Rotating before bounding: the XY model on a triangle

Each site has a spin ½ with Pauli matrices X, Y, Z, and a string is a product of these. Enclose the lowest eigenvalue E₀ of
  (a) H = −3X₁X₂ − X₁X₃ − X₂X₃ − Y₁Y₂ − 3Y₁Y₃ − 3Y₂Y₃
  (b) H = X₁X₂ + X₁X₃ + X₂X₃ − Y₁Y₂ − Y₁Y₃ − Y₂Y₃

Bounds, including intermediate ones, are rounded outwards (lower ones down, upper ones up). Percentages come from the rounded numbers as printed.

(a) A sum Σ aP of mutually anticommuting strings squares to Σ a², so it is at least −√(Σ a²). Splitting the terms into such groups,
  −3X₁X₂ − 3Y₁Y₃ ≥ −√(9 + 9) = −3√2
  −Y₁Y₂ − X₂X₃ ≥ −√(1 + 1) = −√2
  −X₁X₃ − 3Y₂Y₃ ≥ −√(1 + 9) = −√10
and E₀ ≥ −4√2 − √10 ≥ −8.8192.

A unitary U = exp(iθG/2) keeps the spectrum but changes this bound, so G and θ can be chosen to improve it. A string P that anticommutes with G becomes U†PU = cP + i·sPG, where c = cos θ and s = sin θ. G = Z₁X₂Y₃ with c = 0.96, s = −0.28 sends
  −3X₁X₂ → −2.88X₁X₂ + 0.84Y₁Y₃, −X₂X₃ → −0.96X₂X₃ − 0.28Z₁Z₃, −3Y₁Y₃ → −2.88Y₁Y₃ − 0.84X₁X₂, −3Y₂Y₃ → −2.88Y₂Y₃ + 0.84Z₁Z₂
and gives H′ = −3.72X₁X₂ − 2.04Y₁Y₃ − X₁X₃ − 0.96X₂X₃ − 0.28Z₁Z₃ − Y₁Y₂ − 2.88Y₂Y₃ + 0.84Z₁Z₂.

Grouping again,
  −3.72X₁X₂ − 0.28Z₁Z₃ − 2.88Y₂Y₃ ≥ −4.713
  0.84Z₁Z₂ − 0.96X₂X₃ − 2.04Y₁Y₃ ≥ −2.406
  −Y₁Y₂ − X₁X₃ ≥ −1.415
so E₀ ≥ −8.534.

For an upper bound, use the original H and take the state (unnormalized, with Z = 1 on ↑):
  |↑↑↑⟩ − 4|↑↓↓⟩ − 4|↓↑↓⟩ − 4|↓↓↑⟩ on sites 1, 2 and 3, with ⟨X₁X₂⟩ = ⟨X₁X₃⟩ = ⟨X₂X₃⟩ = 24/49, ⟨Y₁Y₂⟩ = ⟨Y₁Y₃⟩ = ⟨Y₂Y₃⟩ = 40/49
This gives ⟨H⟩ = −3·(24/49) − 24/49 − 24/49 − 40/49 − 3·(40/49) − 3·(40/49) = −400/49 ≤ −8.1632.

Hence −8.534 ≤ E₀ ≤ −8.1632, a gap of 4.5% of the trial energy's depth below the spectrum's mean (at 0). Numerically (uncertified) E₀ ≈ −8.1825, so the lower bound has 95% of the slack.

(b) Grouping the terms,
  X₁X₂ − Y₁Y₃ ≥ −√(1 + 1) = −√2
  −Y₁Y₂ + X₂X₃ ≥ −√(1 + 1) = −√2
  X₁X₃ − Y₂Y₃ ≥ −√(1 + 1) = −√2
and E₀ ≥ −3√2 ≥ −4.2427.

G = Y₁Z₂X₃ with c = 0.6, s = −0.8 sends
  X₁X₃ → 0.6X₁X₃ + 0.8Z₁Z₂, X₂X₃ → 0.6X₂X₃ − 0.8Y₁Y₂, −Y₁Y₂ → −0.6Y₁Y₂ − 0.8X₂X₃, −Y₁Y₃ → −0.6Y₁Y₃ + 0.8Z₂Z₃
and gives H′ = X₁X₂ + 0.6X₁X₃ + 0.8Z₁Z₂ − 0.2X₂X₃ − 1.4Y₁Y₂ − 0.6Y₁Y₃ + 0.8Z₂Z₃ − Y₂Y₃.
G = Z₁X₂Y₃ with c = 0.6, s = −0.8 sends
  X₁X₂ → 0.6X₁X₂ − 0.8Y₁Y₃, 0.8Z₁Z₂ → 0.48Z₁Z₂ + 0.64Y₂Y₃, −0.2X₂X₃ → −0.12X₂X₃ − 0.16Z₁Z₃, −0.6Y₁Y₃ → −0.36Y₁Y₃ − 0.48X₁X₂, −Y₂Y₃ → −0.6Y₂Y₃ + 0.8Z₁Z₂
and gives H″ = 0.12X₁X₂ − 1.16Y₁Y₃ + 0.6X₁X₃ + 1.28Z₁Z₂ + 0.04Y₂Y₃ − 0.12X₂X₃ − 0.16Z₁Z₃ − 1.4Y₁Y₂ + 0.8Z₂Z₃.

Grouping again,
  0.12X₁X₂ − 0.16Z₁Z₃ + 0.04Y₂Y₃ ≥ −0.204
  1.28Z₁Z₂ − 0.12X₂X₃ − 1.16Y₁Y₃ ≥ −1.732
  −1.4Y₁Y₂ + 0.6X₁X₃ + 0.8Z₂Z₃ ≥ −1.721
so E₀ ≥ −3.657.

For an upper bound, use the original H and take the state:
  5|↑↑↑⟩ − 3|↑↓↓⟩ − 3|↓↑↓⟩ − 3|↓↓↑⟩ on sites 1, 2 and 3, with ⟨X₁X₂⟩ = ⟨X₁X₃⟩ = ⟨X₂X₃⟩ = −3/13, ⟨Y₁Y₂⟩ = ⟨Y₁Y₃⟩ = ⟨Y₂Y₃⟩ = 12/13
This gives ⟨H⟩ = −3/13 − 3/13 − 3/13 − 12/13 − 12/13 − 12/13 = −45/13 ≤ −3.4615.

Hence −3.657 ≤ E₀ ≤ −3.4615, a gap of 5.6% of the trial energy's depth below the spectrum's mean (at 0). Numerically E₀ ≈ −3.4641, so the lower bound has 99% of the slack.